Ising model on the maple-leaf lattice, with J₁, J₁′, J₁″, J₂″ and J₃

The infinite maple-leaf lattice consists of the integer points (x, y) with x + 3y not divisible by 7, with metric R² = x² + xy + y². Each site has a spin σ = ±1, and H = Σ J σᵢσⱼ, counting each pair once, with couplings labelled by symmetry class.

class | R² | example | pairs per site
1 | 1 | (1,0) to (2,0) | 1
1′ | 1 | (1,0) to (0,1) | 1
1″ | 1 | (0,1) to (1,1) | 1/2
2″ | 3 | (1,0) to (0,2) | 1/2
3 | 4 | (1,0) to (3,0) | 1

Bound the ground-state energy per site, E₀, for (J₁, J₁′, J₁″, J₂″, J₃) = (8, 2, 1, −2, 2), (5, 2, 1, 3, 1), (5, −3, −4, −1, −1), (3, 1, −1, 1, −1) and (3, −1, 3, −2, −1).

With spatial averages C = ⟨σᵢσⱼ⟩, the energy per site is E = J₁C₁ + J₁′C₁′ + (1/2)J₁″C₁″ + (1/2)J₂″C₂″ + J₃C₃. An inequality that holds in every state of a small cluster can be averaged over all the cluster's symmetry images. That makes it a linear constraint on these moments in any configuration, periodic or not. Below, a, b, c, … are the values on a cluster's sites, in order, and brackets give the classes of their pairs. Each step adds a constraint that the last optimum violates, and minimizes E again. The steps were picked from a wider search, with the final certificate known.

For (8, 2, 1, −2, 2), E = 8C₁ + 2C₁′ + (1/2)C₁″ − C₂″ + 2C₃. Term by term, E ≥ −27/2 at the moments (C₁, C₁′, C₁″, C₂″, C₃) = (−1, −1, −1, 1, −1).
On the equilateral triangle a (1,0), b (2,0), c (1,1) [all pairs in class 1], ⟨(a+b+c)²⟩ = 3 + 6C₁ ≥ 1, as the sum is odd, so L₁ = 1 + 3C₁ ≥ 0. It was −2 at the last optimum; now linear programming gives E ≥ −49/6 at (−1/3, −1, −1, 1, −1).
On the straight row a (1,0), b (2,0), c (3,0) [ab in class 1; bc in 1′; ac in 3], (a+b+c)² ≥ 1 gives L₂ = 1 + C₁ + C₁′ + C₃ ≥ 0. It was −4/3; now E ≥ −11/2 at (−1/3, −1, −1, 1, 1/3).
On (1,0), (0,1), (1,1) [ac in 1; ab in 1′; bc in 1″], (a+b+c)² ≥ 1 gives L₃ = 1 + C₁ + C₁′ + C₁″ ≥ 0. It was −4/3, but (−1/3, 1/3, −1, 1, −1) still reaches −11/2.
On (1,0), (2,0), (0,2) [ab in 1; ac in 2″; bc in 3], (b+c−a)² ≥ 1 gives L₄ = 1 − C₁ − C₂″ + C₃ ≥ 0. It was −2/3; now E ≥ −31/6 at (−1/3, −1/3, −1/3, 1, −1/3).
The certificate is E + 31/6 = (13/6)L₁ + (3/2)L₂ + (1/2)L₃ + (1/2)L₄ + (1/2)(1 − C₂″), in which no term is negative. From above, a search of periodic cells suggests σ = −1 only where 2x − y ≡ 1, 5, 6, 9, 10, 11 mod 14 (12-site cell). Per cell 8 of 12, 8 of 12, 4 of 6, 0 of 6 and 8 of 12 pairs are antiparallel, which matches the optimum, so E₀ = −31/6.
Relative to the ordering energy (a uniformly random configuration’s energy minus this one’s), 31/6, the gap went 161%, 58%, 6.5%, 6.5%, 0, and dropping one constraint reopens it to 84% (L₁), 32% (L₂), 6.5% (L₃) or 6.5% (L₄). For general couplings the multipliers are (2J₁ − 4J₁′ + J₁″ + 2J₃)/6 on L₁, (2J₁′ − J₁″)/2 on L₂, J₁″/2 on L₃, (J₁″ + 2J₃ − 2J₁′)/2 on L₄ and (2J₁′ − J₁″ − J₂″ − 2J₃)/2 on (1 − C₂″). Varying J₁″ alone, the proof holds for 0 ≤ J₁″ ≤ 2. Below 0 the structure is beaten by σ = +1 only where 2x − y ≡ 3, 4 mod 7 (6-site cell), with moments (−1/3, −1/3, 1, 1, −1/3). Above 2 it is beaten by σ = −1 only where x − 4y ≡ 1, 4, 5, 10, 13, 16, 17, 19, 20 mod 21 (18-site cell), with moments (−1/3, 1/3, −1, 1/3, −1).

For (5, 2, 1, 3, 1), E = 5C₁ + 2C₁′ + (1/2)C₁″ + (3/2)C₂″ + C₃. With L₁ to L₄, E ≥ −14/3 at (−1/3, −1, 1/3, −1, 1/3).
On (1,0), (0,1), (0,2) [bc in 1; ab in 1′; ac in 2″], (a+b+c)² ≥ 1 gives L₅ = 1 + C₁ + C₁′ + C₂″ ≥ 0. It was −4/3; now E ≥ −4 at (−1/3, 1/3, −1, −1, −1).
On the sites of L₄, (a+b+c)² ≥ 1 gives L₆ = 1 + C₁ + C₂″ + C₃ ≥ 0. It was −4/3; now E ≥ −10/3 at (−1/3, −1/3, −1/3, −1/3, −1/3).
The certificate is E + 10/3 = (5/6)L₁ + (1/2)L₂ + (1/2)L₃ + L₅ + (1/2)L₆. Take σ = −1 only where 2x − y ≡ 1, 4, 5, 9, 10, 13 mod 14 (12-site cell). Per cell 8 of 12, 8 of 12, 4 of 6, 4 of 6 and 8 of 12 pairs are antiparallel, which matches the optimum, so E₀ = −10/3.
Relative to the ordering energy, 10/3, the gap went 40%, 20%, 0, and dropping one constraint reopens it to 50% (L₁), 20% (L₂), 10% (L₃), 40% (L₅) or 20% (L₆). As C₁″ = −1/3 − (1/6)L₁ − (1/2)L₂ + L₃ − (1/2)L₅ + (1/2)L₆, any configuration within ε of E₀ has −1/3 − ε ≤ C₁″ ≤ −1/3 + 2ε.

For (5, −3, −4, −1, −1), E = 5C₁ − 3C₁′ − 2C₁″ − (1/2)C₂″ − C₃. With L₁ to L₆, E ≥ −49/6 at (−1/3, 1, 1, 1, 1).
On the sites of L₃, (a−b+c)² ≥ 1 gives L₇ = 1 + C₁ − C₁′ − C₁″ ≥ 0. It was −4/3; now E ≥ −11/2 at (−1/3, 1, −1/3, 1, 1).
On the sites of L₂, (a+b−c)² ≥ 1 gives L₈ = 1 + C₁ − C₁′ − C₃ ≥ 0. It was −4/3; now E ≥ −25/6 at (−1/3, 1, −1/3, 1, −1/3).
On the sites of L₅, (b+c−a)² ≥ 1 gives L₉ = 1 + C₁ − C₁′ − C₂″ ≥ 0. It was −4/3, but (−1/3, −1/3, 1, 1, 1) still reaches −25/6.
On the sites of L₄, (a+b−c)² ≥ 1 gives L₁₀ = 1 + C₁ − C₂″ − C₃ ≥ 0. It was −4/3; now E ≥ −23/6 at (−1/3, 1/3, 1/3, 1/3, 1/3).
The certificate is E + 23/6 = (7/12)L₁ + 2L₇ + (3/4)L₈ + (1/4)L₉ + (1/4)L₁₀. Take σ = −1 only where 2x − y ≡ 1, 3, 4, 6, 9, 12 mod 14 (12-site cell). Per cell 8 of 12, 4 of 12, 2 of 6, 2 of 6 and 4 of 12 pairs are antiparallel, which matches the optimum, so E₀ = −23/6.
Relative to the ordering energy, 23/6, the gap went 113%, 43%, 8.7%, 8.7%, 0, and dropping one constraint reopens it to 30% (L₁), 61% (L₇), 26% (L₈), 8.7% (L₉) or 8.7% (L₁₀). The simpler choice of σ = +1 only where 2x − y ≡ 3, 4 mod 7 (6-site cell) has moments (−1/3, −1/3, 1, 1, −1/3), so the certificate's nonzero term is L₈ = 4/3, and it lies (3/4)·(4/3) = 1 above the lower bound.

For (3, 1, −1, 1, −1), E = 3C₁ + C₁′ − (1/2)C₁″ + (1/2)C₂″ − C₃. With L₁ to L₁₀, E ≥ −3 at (−1/3, −1/3, 1, −1/3, 1).
The certificate is E + 3 = (1/2)L₁ + L₅ + (1/2)L₁₀ + (1/2)(1 − C₁″) + (1/2)(1 − C₃). Take σ = −1 only where x − 4y ≡ 1, 3, 4, 6, 12, 16 mod 21 (18-site cell). Per cell 12 of 18, 12 of 18, 0 of 9, 6 of 9 and 0 of 18 pairs are antiparallel, which matches the optimum, so E₀ = −3.
Relative to the ordering energy, 3, dropping one constraint reopens the gap to 33% (L₅) or 11% (L₁₀). Dropping just L₁ costs nothing. For general couplings the multipliers are (2J₁ − 4J₁′ + J₂″)/6 on L₁, J₁′ on L₅, (2J₁′ − J₂″)/2 on L₁₀, −J₁″/2 on (1 − C₁″) and (J₂″ − 2J₁′ − 2J₃)/2 on (1 − C₃). Varying J₁″ alone, the proof holds for J₁″ ≤ 0. Above 0 the structure is beaten by σ = −1 only where y ≡ 0 mod 2 (12-site cell), with moments (−1/3, −1/3, −1/3, −1/3, 1).

For (3, −1, 3, −2, −1), E = 3C₁ − C₁′ + (3/2)C₁″ − C₂″ − C₃. With L₁ to L₁₀, E ≥ −7/2 at (−1/3, 1/3, −1, 1/3, 1/3).
On a (1,0), b (2,0), c (3,0), d (0,1), e (1,1), f (2,1), g (3,1), k (−1,2), l (0,2), m (−1,3), o (0,3), add these lines, whose means follow the arrows:
  3dk + 2(ab + ae + be + cg + dl + kl) + cf + fg → 17C₁
  −bc − 2(ad + lo) → −5C₁′
  2(bf + lm) + de → 5C₁″
  −2(al + ce + ko) → −6C₂″
  −2(ac + ak + bl + do + eg) → −10C₃
  ek − bg → 0, in a further class 2′, with R² = 3
  2fm − 2go → 0, in a further class 4, with R² = 7
Over 2¹¹ states the least sum is −15, so L₁₁ = 15 + 17C₁ − 5C₁′ + 5C₁″ − 6C₂″ − 10C₃ ≥ 0. It was −8/3; now E ≥ −215/66 at (−1/3, 19/33, −1, 1/11, 1/11).
On the sites of L₃, (b+c−a)² ≥ 1 gives L₁₂ = 1 − C₁ − C₁′ + C₁″ ≥ 0. It was −8/33; now E ≥ −97/30 at (−1/3, 1/3, −1, 1/3, 1/15).
The certificate is E + 97/30 = (1/3)L₁ + (2/5)L₉ + (1/10)L₁₁ + (1/10)L₁₂ + (9/10)(1 + C₁″). Take σ = −1 only at (0,−5), (−1,−3), (0,−3), (0,−2), (2,−2), (0,−1), (1,−1), (4,−1), (−3,0), (−2,0), (−1,0), (1,0), (2,0), (3,0), (5,0), (−1,1), (0,1), (5,1), (−2,2), (0,2), (2,2), (1,3), (3,3), (4,3), (−1,4), (0,4), (4,4), (0,5), (1,5), (2,5), with periods (−3,8), (8,2) (60-site cell). Per cell 40 of 60, 20 of 60, 30 of 30, 10 of 30 and 28 of 60 pairs are antiparallel, which matches the optimum, so E₀ = −97/30.
Relative to the ordering energy, 97/30, the gap went 8.2%, 0.75%, 0, and dropping one constraint reopens it to 8.2% (L₁), 8.2% (L₉), 8.2% (L₁₁) or 0.75% (L₁₂). The simpler choice of σ = −1 only at (0,−3), (0,−2), (2,−2), (0,−1), (1,−1), (−6,0), (−3,0), (−2,0), (−1,0), (1,0), (2,0), (3,0), (6,0), (−5,1), (−4,1), (−1,1), (0,1), (−4,2), (−2,2), (0,2), (2,2), (5,2), (6,2), (1,3), (−1,4), (0,4), (0,5), with periods (9,−3), (3,6) (54-site cell) has moments (−1/3, 1/3, −1, 1/3, 1/27), so the certificate's nonzero term is L₁₁ = 8/27, and it lies (1/10)·(8/27) = 4/135 above the lower bound.

The searches whose results were kept took 0.1 s, with candidate clusters and inequalities already listed.